Two bosons in a one-dimensional trap with a point barrier

Two identical bosons A of mass 1 move on a continuous line, each in a harmonic trap with ħ = ω = 1, at whose centre sits a fixed point barrier B. Pairs repel by gδ(x − x′), with g(AA) = 5 and g(AB) = 5. E is the second level of odd parity.

Bounds are rounded outwards (lower ones down, upper ones up). Gaps come from the printed numbers.

In mass-scaled coordinates this is a plane oscillator, where a pair of reduced mass μ makes a δ line of strength γ = g√μ: 5√(1/2) = 3.5355 for AA and 5√1 = 5.0000 for AB. Each ordering fills a wedge of angle φ, with cos²φ = (1/2) × 1/1² = 1/2 (45.00°) for AAB and φ = 90° for ABA. Free levels are 2, 4, 4, 6, 6, 6, 8, 8, …, and hard cores on all three pairs give 1 + 360°/90.00° in ABA, so 4 ≤ E ≤ 5.

In the free states with (3, 0) and (1, 2) quanta along and across AA, √π V = 3.5355 × [[1, 0], [0, 1/2]] + 2 × 5.0000 × [[5/16, 0.1083], [0.1083, 7/16]] ≈ [[6.661, 1.083], [1.083, 6.143]], with eigenvalues 5.288 and 7.516, so first order estimates 4 + 5.288/√π = 6.983, beyond even the hard-core value.

Weinstein weakens each line by letting it act on only n Hermite modes. With G their free resolvent, each negative eigenvalue of 1/γ + G(ε) is a level lifted above ε. Take ε = 4.53 and the mode x exp(−x²/2), which leaves 3.03 for the motion across. On one line G = Γ(−1.265)/2Γ(−0.765) = −0.36727. Between lines whose directions differ by θ, √π G = Σⱼ C(2j, j) 4⁻ʲ cos²ʲ⁻¹θ (cos²θ − 2j sin²θ)/(2j + 2 − ε):
AA and AB, θ = 45.00°: √(1/2) × [−1/2.53 + (1/4)/0.53 − (9/32)/1.47 − (25/128)/3.47 − (245/2048)/5.47 + …], so the whole series gives G = −0.08372
AB and the other AB, θ = 180° − 90.00°: G = 0 at a right angle.
On AA and the normalized sum of the AB modes (whose coupling to AA gains √2), 1/γ + G = [[0.28284 − 0.36727, −0.11840], [−0.11840, 0.20000 − 0.36727 + 0]], with eigenvalues −0.251 and −0.00041. Of three free levels under 4.53, one can stay, so E ≥ 4.53. At 4.58, [[−0.028, −0.141], [−0.141, −0.111]] lifts one of three, too few.

Rayleigh–Ritz with polynomials in each wedge's polar coordinates gives upper bounds. Gaps are relative to the shift from 4, about 0.820.
n | trial functions | lower | upper | gap | time
1 | hard cores | 4.53 | 5.00 | 57% | 70 ms
2 | hard cores | 4.81 | 5.00 | 23% | 80 ms
4 | 40 | 4.819592 | 4.819623 | 0.0038% | 0.095 s
8 | 84 | 4.81959323 | 4.81959330 | 8.5×10⁻⁶% | 0.14 s
So 4.81959323 ≤ E ≤ 4.81959330. Eight modes give 4.700 without AA (whose trial ⟨V⟩ is 0.063) and 4.607 without AB (whose trial ⟨V⟩ is 0.101).

The same methods enclose the other low levels of this symmetry.
level | free | bounds (lower at n = 8) | all cores hard
lowest | 2 | [4.031010, 4.031087] | 1 + 180°/45.00° ≈ 5.000 in AAB
third | 4 | [5.91635, 5.91676] | 3 + 180°/45.00° ≈ 7.000 in AAB
fourth | 6 | [6.792566, 6.792567] | 3 + 360°/90.00° ≈ 7.000 in ABA
fifth | 6 | [7.747478, 7.747490] | 5 + 180°/45.00° ≈ 9.000 in AAB
sixth | 6 | [7.8221, 7.8235] | 1 + 360°/45.00° ≈ 9.000 in AAB

Scaling all couplings:
g(AA), g(AB) | lower at n = 16 | upper
0.5, 0.5 | 4.2491312 | 4.2491313
2.5, 2.5 | 4.6742226 | 4.6742227
10, 10 | 4.9062148 | 4.9062149
50, 50 | 4.9808308 | 4.9808309